A Coulomb centre in an anisotropic trap

(a) A particle in three dimensions has H = p₁² + p₂² + (4/9)p₃² − 1/r + 4x² + y² + 4z², with ħ = 1 and momenta p₁, p₂, p₃ along x, y, z. Enclose its lowest energy E₀.
(b) As in (a), with H = p₁² + p₂² + (9/4)p₃² − 1/r + 4x² + y² + 4z².

Bounds are rounded outwards (lower ones down, upper ones up). Gaps and percentages come from the rounded numbers as printed.

(a) Split the coefficient of pᵢ² as sᵢ² + tᵢ². Expanding Σ‖(sᵢ∂ᵢ + κxᵢ/r)ψ‖² ≥ 0 gives Σsᵢ²pᵢ² ≥ (κ/r)Σsᵢ(1 − xᵢ²/r²) − κ², and the last sum is at least that of the two smallest sᵢ, so κ can be set to cancel the Coulomb term. The rest of each kinetic term goes to the trap, as t²p² + w²x² ≥ tw.

All of the kinetic energy: s = (1, 1, 2/3) needs κ = 1/(2/3 + 1) = 3/5, so E₀ ≥ −9/25 = −0.36.

One share for all axes: s = (3/5, 3/5, 2/5) leaves t = (4/5, 4/5, 8/15), and needs κ = 1/(2/5 + 3/5) = 1, so E₀ ≥ −1 + 8/5 + 4/5 + 16/15 = 37/15 > 2.46.

A radial state sees the averages over the axes, (22/27)(−∇² + V) with V = 81r²/22 − 27/(22r); call the bracket's lowest level ε. The state ψ = e^(−a²r²/2) has ⟨rⁿ⁺²⟩/⟨rⁿ⟩ = (n + 3)/(2a²) and ⟨r⟩ = 2/(√π·a), and kinetic energy 3a²/2. So ⟨−∇² + V⟩ = 3a²/2 + 243/(44a²) − 27a/(11√π), which has a minimum near a = 1.52, and a = 3/2 gives ε ≤ 27/8 + 27/11 − 81/(22√π) < 3.76. Hence, from the unrounded value, E₀ ≤ (22/27)ε ≤ 19/4 − 3/√π < 3.06.

So 2.46 ≤ E₀ ≤ 3.06, a gap of 22% of the kinetic energy (2.67). Numerically (uncertified) E₀ ≈ 2.722. On the same scale the lower bounds −0.36 and 2.46 miss it by 115% and 9.8%, and the upper by 13%.

(b) All of the kinetic energy: s = (1, 1, 3/2) needs κ = 1/(1 + 1) = 1/2, so E₀ ≥ −1/4 = −0.25.

One share for all axes: s = (3/5, 3/5, 9/10) leaves t = (4/5, 4/5, 6/5), and needs κ = 1/(3/5 + 3/5) = 5/6, so E₀ ≥ −25/36 + 8/5 + 4/5 + 12/5 = 739/180 > 4.10.

A share for each axis: s = (3/5, 3/5, 15/26) leaves t = (4/5, 4/5, 18/13), and needs κ = 1/(15/26 + 3/5) = 130/153, so E₀ ≥ −16900/23409 + 8/5 + 4/5 + 36/13 > 4.44.

A radial state sees the averages over the axes, (17/12)(−∇² + V) with V = 36r²/17 − 12/(17r); call the bracket's lowest level ε. The state ψ = e^(−a²r²/2) has ⟨rⁿ⁺²⟩/⟨rⁿ⟩ = (n + 3)/(2a²) and ⟨r⟩ = 2/(√π·a), and kinetic energy 3a²/2. So ⟨−∇² + V⟩ = 3a²/2 + 54/(17a²) − 24a/(17√π), which has a minimum near a = 1.28, and a = 4/3 gives ε ≤ 8/3 + 243/136 − 32/(17√π) < 3.40. Hence, from the unrounded value, E₀ ≤ (17/12)ε ≤ 1817/288 − 8/(3√π) < 4.81.

So 4.44 ≤ E₀ ≤ 4.81, a gap of 11% of the kinetic energy (3.40). Numerically (uncertified) E₀ ≈ 4.610. On the same scale the lower bounds −0.25, 4.10 and 4.44 miss it by 143%, 15% and 5.0%, and the upper by 5.9%.